Quantum bond vibrations in a C₁₄H₁₂⁻ skeleton with one four-membered ring and one eight-membered ring

In a Su–Schrieffer–Heeger model without Coulomb terms, 15 π electrons in all, each of spin ½, move on 14 carbon atoms, bonded along 1–2–3–4–5–6–7–8–9–10–3, 7–14–13–8, 9–11–12. The one-electron matrix h has −t on each of the 15 bonds, and each t is the coordinate of its own untruncated oscillator, with the potential (t − 1)²/κ and the quantum ω. In units of an unstrained bond's hopping, κ = 0.5 and ω = 0.05. Enclose the ground energy E, counted from the free oscillators' zero-point energy.

Bounds are rounded outwards (lower ones down, upper ones up), and both terms of a bond's energy are rounded so as to lower it. The tables' gaps come from the printed numbers.

At t = 1, det(x + h) = x¹⁴ − 15x¹² + 83x¹⁰ − 212x⁸ + 255x⁶ − 133x⁴ + 25x² − 1. The occupied Hückel levels are −2.405, −1.955, −1.679, −1.249, −0.824, −0.530, −0.232, 0.232, the last singly, which before rounding give −17.517. A Lewis structure that doubles 1–2, 3–4, 5–6, 7–14, 8–13, 9–10, at t = 1.5, gives E ≤ −6·2.5 = −15.

At any geometry the electrons' energy is at least −tr|X| + μ, with X = h − μ, and tr|X| ≤ tr(A + XA⁻¹X)/2 for every matrix A > 0. That is quadratic in the t's, so H lies above a set of softened harmonic oscillators. For μ = 0 and a diagonal A, each atom adds −A/2. A bond gains −ct², with c the mean of 1/A on its two atoms, and its ground energy is −c/(1 − κc) + (ω/2)(√(1 − κc) − 1).
A = 2, as in McClelland's bound, gives E ≥ −14·1 − 15(0.6667 + 0.0034) = −24.0515. Better, take A = 1.4 on the two atoms with one bond, 1.9 on the eight atoms with two bonds and 2.3 on the four atoms with three bonds:
two bonds of type 1–2: c = 165/266, 1 − κc = 367/532, energy −0.8992 − 0.0043
three bonds of type 2–2: c = 10/19, 1 − κc = 14/19, energy −0.7143 − 0.0036
eight bonds of type 2–3: c = 210/437, 1 − κc = 332/437, energy −0.6326 − 0.0033
two bonds of type 3–3: c = 10/23, 1 − κc = 18/23, energy −0.5556 − 0.0029
So E ≥ −(2·1.4 + 8·1.9 + 4·2.3)/2 − 2·0.9035 − 3·0.7179 − 8·0.6359 − 2·0.5585 = −23.7649.

From above, relaxing the bonds to t = 1 + κp, with p the bond order, moves the levels to −3.03, −2.49, −2.19, −1.68, −1.20, −0.77, −0.33, 0.33, at an elastic cost of 2.780. From the unrounded levels, that determinant gives E ≤ −20.269, and mixing in states with one phonon and one electron–hole pair gives E ≤ −20.292 (30 ms). The tables give upper minus lower bound relative to the upper bound's gain over Hückel, here 2.775. The choice A = |X|, with μ at the Fermi level, makes the inequality exact at one geometry, but here μ lies on the half-filled level, so |X| is singular. The first two rows are worked above, and the last bound is a separate certificate with a full matrix A.
A | E ≥ | gap
a number | −24.0515 | 135%
by number of bonds | −23.7649 | 125%
optimized (80 ms) | −20.510 | 7.9%

The optimized A leaves frequencies of 0.10, 0.49, 0.53, 0.56, 0.61, 0.65, 0.66, 0.69, 0.70, 0.78, 0.81, 0.84, 0.85, 0.86, 0.89 times ω. Against the determinant it loses 0.241, 48% of that in the potential's minimum and 52% in zero-point energy, while the phonon admixture gains 0.023. Uncertified:
bonds | relaxed t | mean t in the lower bound
1–2 | 1.45 | 1.45
2–3 | 1.20 | 1.20
3–4 | 1.27 | 1.27
3–10 | 1.30 | 1.30
4–5 | 1.35 | 1.34
5–6 | 1.28 | 1.28
6–7 | 1.36 | 1.34
7–8 | 1.15 | 1.15
7–14 | 1.20 | 1.21
8–9 | 1.30 | 1.29
8–13 | 1.23 | 1.23
9–10 | 1.29 | 1.29
9–11 | 1.19 | 1.20
11–12 | 1.46 | 1.45
13–14 | 1.36 | 1.35

one change | range of relaxed t | E ≥, optimized A | E ≤ | gap
ω = 0.03 | as above | −20.460 | −20.283 | 6.4%
ω = 0.3 | as above | −21.041 | −20.386 | 23%
ω = 0.5 | as above | −21.398 | −20.445 | 33%
ω = 1 | as above | −22.192 | −20.559 | 54%
κ = 0.1 | 1.03 to 1.09 | −18.138 | −18.068 | 13%
κ = 0.2 | 1.06 to 1.18 | −18.731 | −18.622 | 9.9%
κ = 0.3 | 1.09 to 1.27 | −19.321 | −19.177 | 8.7%
κ = 1.2 | 1.36 to 2.12 | −24.793 | −24.259 | 7.9%
κ = 1.5 | 1.38 to 2.41 | −26.681 | −25.993 | 8.1%